A sum of squares for the Hubbard model on an infinite chain of period two

The operator cᵢσ removes an electron of spin σ, with nᵢσ = c†ᵢσcᵢσ and nᵢ = nᵢ↑ + nᵢ↓. Summing over both spins, over sites 1 and 2 and over the bonds 1–2, 2–3, h = −Σ t(c†ᵢσcⱼσ + h.c.) + Σ U nᵢ↑nᵢ↓ + Σ ε nᵢ. The number of particles is free. H is the sum of h over all shifts of the site numbers by multiples of 2. Enclose the ground-state energy per cell, e₀, for
  (a) t = 1 on 1–2 and 3 elsewhere; U = 6; ε = −3
  (b) t = 1 on 1–2 and 2 elsewhere; U = 6; ε = −3

Bounds are rounded outwards (lower ones down, upper ones up). Percentages come from the rounded numbers as printed.

(a) The aim is to write the energy as a constant plus squares A†A, whose means cannot be negative. H is unchanged by complex conjugation, ↑ ↔ ↓ and shifts. Average the ground state over the group that these generate, and write ≃ between operators that then have equal means. Then h ≃ −6n₁↑ − 6n₂↑ − 4c†₁↑c₂↑ − 12c†₂↑c₃↑ + 6n₁↑n₁↓ + 6n₂↑n₂↓. Take
  A₁ = 4c₁↑ − 7c₂↑ + 8c₃↑ − 6n₂↓c₂↑
    A₁†A₁ = 16n₁↑ + 49n₂↑ + 64n₃↑ + 120n₂↑n₂↓ − (28c†₁↑c₂↑ − 32c†₁↑c₃↑ + 56c†₂↑c₃↑ + 24n₂↓c†₁↑c₂↑ + 48n₂↓c†₂↑c₃↑ + h.c.) ≃ 80n₁↑ + 49n₂↑ − 56c†₁↑c₂↑ + 64c†₁↑c₃↑ − 112c†₂↑c₃↑ + 120n₂↑n₂↓ − 48n₂↑c†₁↓c₂↓ − 96n₂↑c†₂↓c₃↓
  A₂ = 4c†₁↑ + 13c†₂↑ + 8c†₃↑ − 6n₂↓c†₂↑
    A₂†A₂ = 249 − 16n₁↑ − 169n₂↑ − 120n₂↓ − 64n₃↑ + 120n₂↑n₂↓ − (52c†₁↑c₂↑ + 32c†₁↑c₃↑ + 104c†₂↑c₃↑ − 24n₂↓c†₁↑c₂↑ − 48n₂↓c†₂↑c₃↑ + h.c.) ≃ 249 − 80n₁↑ − 289n₂↑ − 104c†₁↑c₂↑ − 64c†₁↑c₃↑ − 208c†₂↑c₃↑ + 120n₂↑n₂↓ + 48n₂↑c†₁↓c₂↓ + 96n₂↑c†₂↓c₃↓
  A₃ = n₃↑ − 2c†₃↑c₂↑ + 3n₃↑n₃↓
    A₃†A₃ = 4n₂↑ + n₃↑ − 4n₂↑n₃↑ + 15n₃↑n₃↓ − (2c†₂↑c₃↑ + 6n₃↓c†₂↑c₃↑ + h.c.) ≃ n₁↑ + 4n₂↑ − 4c†₂↑c₃↑ + 15n₁↑n₁↓ − 4n₂↑n₃↑ − 12n₃↑c†₂↓c₃↓
  A₄ = c†₂↓c†₃↑ − 2c†₃↑c†₃↓ (a Q condition, as squares of pairs c†c† are called)
    A₄†A₄ = 5 − n₂↓ − 5n₃↑ − 4n₃↓ + n₂↓n₃↑ + 4n₃↑n₃↓ − (2c†₂↓c₃↓ − 2n₃↑c†₂↓c₃↓ + h.c.) ≃ 5 − 9n₁↑ − n₂↑ − 4c†₂↑c₃↑ + 4n₁↑n₁↓ + n₂↑n₃↓ + 4n₃↑c†₂↓c₃↓
  A₅ = 2c†₂↑c₃↓ + c†₃↑c₃↓ (a G condition, as squares of one-body operators are called)
    A₅†A₅ = 5n₃↓ − 4n₂↑n₃↓ − n₃↑n₃↓ − (2n₃↓c†₂↑c₃↑ + h.c.) ≃ 5n₁↑ − n₁↑n₁↓ − 4n₂↑n₃↓ − 4n₃↑c†₂↓c₃↓
Let W = A₁†A₁ + A₂†A₂ + 8A₃†A₃ + 32A₄†A₄ + 8A₅†A₅, and compare it with the energy term by term:
operator | coefficient in W | in 40h
c†₁↑c₂↑ | −56 − 104 = −160 | −160
c†₂↑c₃↑ | −112 − 208 + 8·(−4) + 32·(−4) = −480 | −480
n₁↑n₁↓ | 8·15 + 32·4 + 8·(−1) = 240 | 240
n₂↑n₂↓ | 120 + 120 = 240 | 240
n₁↑ | 80 − 80 + 8 + 32·(−9) + 8·5 = −240 | −240
n₂↑ | 49 − 289 + 8·4 + 32·(−1) = −240 | −240
c†₁↑c₃↑ | 64 − 64 = 0 | 0
n₂↑c†₁↓c₂↓ | −48 + 48 = 0 | 0
n₂↑c†₂↓c₃↓ | −96 + 96 = 0 | 0
n₂↑n₃↑ | 8·(−4) = −32 | 0
n₃↑c†₂↓c₃↓ | 8·(−12) + 32·4 + 8·(−4) = 0 | 0
n₂↑n₃↓ | 32 + 8·(−4) = 0 | 0
1 | 249 + 32·5 = 409 | 0
So 40h ≃ W − 409 + 32n₂↑n₃↑. As ⟨W⟩ ≥ 0 and products of n's have means in [0, 1] and the other terms in [−½, ½], e₀ ≥ −10.225.

For an upper bound, take the state (unnormalized; a ket lists its sites' occupations 0, ↑, ↓ or 2, and its own creation operators stand in the order of those sites, ↑ before ↓), repeated every two sites:
  3|20⟩ + 5|↑↓⟩ − 5|↓↑⟩ + 3|02⟩ on sites 2 and 3, with ⟨c†₂↑c₃↑⟩ = ⟨c†₂↓c₃↓⟩ = 15/34, ⟨n₃↑n₃↓⟩ = ⟨n₂↑n₂↓⟩ = 9/68, ⟨n₃↑⟩ = ⟨n₃↓⟩ = ⟨n₂↑⟩ = ⟨n₂↓⟩ = 1/2
The blocks are created one after another. Between two of them, hopping has mean 0, and densities are independent. This gives −12·(15/34) = −90/17 from the hopping, 12·(9/68) = 27/17 from the interaction and −12·(1/2) = −6 from the site terms. So ⟨h⟩ = −165/17 ≤ −9.7058.

Hence −10.225 ≤ e₀ ≤ −9.7058, a gap of 9.8% of the energy that the trial state gains by hopping (5.294). A ring of 6 sites gives −9.854 (uncertified).

(b) Average as before. Then h ≃ −6n₁↑ − 6n₂↑ − 4c†₁↑c₂↑ − 8c†₂↑c₃↑ + 6n₁↑n₁↓ + 6n₂↑n₂↓. Take
  A₁ = 4c₁↑ − 3c₂↑ + 5c₃↑ − 6n₂↓c₂↑
    A₁†A₁ = 16n₁↑ + 9n₂↑ + 25n₃↑ + 72n₂↑n₂↓ − (12c†₁↑c₂↑ − 20c†₁↑c₃↑ + 15c†₂↑c₃↑ + 24n₂↓c†₁↑c₂↑ + 30n₂↓c†₂↑c₃↑ + h.c.) ≃ 41n₁↑ + 9n₂↑ − 24c†₁↑c₂↑ + 40c†₁↑c₃↑ − 30c†₂↑c₃↑ + 72n₂↑n₂↓ − 48n₂↑c†₁↓c₂↓ − 60n₂↑c†₂↓c₃↓
  A₂ = 2c†₂↑ + 5c†₃↑ − 4n₃↓c†₃↑
    A₂†A₂ = 29 − 4n₂↑ − 25n₃↑ − 24n₃↓ + 24n₃↑n₃↓ − (10c†₂↑c₃↑ − 8n₃↓c†₂↑c₃↑ + h.c.) ≃ 29 − 49n₁↑ − 4n₂↑ − 20c†₂↑c₃↑ + 24n₁↑n₁↓ + 16n₃↑c†₂↓c₃↓
  A₃ = 4c†₁↑ + 9c†₂↑ + 5c†₃↑ − 6n₂↓c†₂↑
    A₃†A₃ = 122 − 16n₁↑ − 81n₂↑ − 72n₂↓ − 25n₃↑ + 72n₂↑n₂↓ − (36c†₁↑c₂↑ + 20c†₁↑c₃↑ + 45c†₂↑c₃↑ − 24n₂↓c†₁↑c₂↑ − 30n₂↓c†₂↑c₃↑ + h.c.) ≃ 122 − 41n₁↑ − 153n₂↑ − 72c†₁↑c₂↑ − 40c†₁↑c₃↑ − 90c†₂↑c₃↑ + 72n₂↑n₂↓ + 48n₂↑c†₁↓c₂↓ + 60n₂↑c†₂↓c₃↓
  A₄ = 1 − 2c†₃↑c₂↑ + 4n₃↑n₃↓
    A₄†A₄ = 1 + 4n₂↑ − 4n₂↑n₃↑ + 24n₃↑n₃↓ − (2c†₂↑c₃↑ + 8n₃↓c†₂↑c₃↑ + h.c.) ≃ 1 + 4n₂↑ − 4c†₂↑c₃↑ + 24n₁↑n₁↓ − 4n₂↑n₃↑ − 16n₃↑c†₂↓c₃↓
Let W = A₁†A₁ + 3A₂†A₂ + A₃†A₃ + 3A₄†A₄:
operator | in W | in 24h
c†₁↑c₂↑ | −24 − 72 = −96 | −96
c†₂↑c₃↑ | −30 + 3·(−20) − 90 + 3·(−4) = −192 | −192
n₁↑n₁↓ | 3·24 + 3·24 = 144 | 144
n₂↑n₂↓ | 72 + 72 = 144 | 144
n₁↑ | 41 + 3·(−49) − 41 = −147 | −144
n₂↑ | 9 + 3·(−4) − 153 + 3·4 = −144 | −144
c†₁↑c₃↑ | 40 − 40 = 0 | 0
n₂↑c†₁↓c₂↓ | −48 + 48 = 0 | 0
n₂↑c†₂↓c₃↓ | −60 + 60 = 0 | 0
n₃↑c†₂↓c₃↓ | 3·16 + 3·(−16) = 0 | 0
n₂↑n₃↑ | 3·(−4) = −12 | 0
1 | 3·29 + 122 + 3 = 212 | 0
So 24h ≃ W − 212 + 3n₁↑ + 12n₂↑n₃↑. Thus e₀ ≥ −53/6 ≥ −8.8334.

For an upper bound, take the state, repeated every two sites:
  |20⟩ + 2|↑↓⟩ − 2|↓↑⟩ + |02⟩ on sites 2 and 3, with ⟨c†₂↑c₃↑⟩ = ⟨c†₂↓c₃↓⟩ = 2/5, ⟨n₃↑n₃↓⟩ = ⟨n₂↑n₂↓⟩ = 1/10, ⟨n₃↑⟩ = ⟨n₃↓⟩ = ⟨n₂↑⟩ = ⟨n₂↓⟩ = 1/2
This gives −8·(2/5) = −16/5 from the hopping, 12·(1/10) = 6/5 from the interaction and −12·(1/2) = −6 from the site terms. So ⟨h⟩ = −8.

Hence −8.8334 ≤ e₀ ≤ −8, a gap of 26% of the energy that the trial state gains by hopping (3.2). A ring of 6 sites gives −8.182.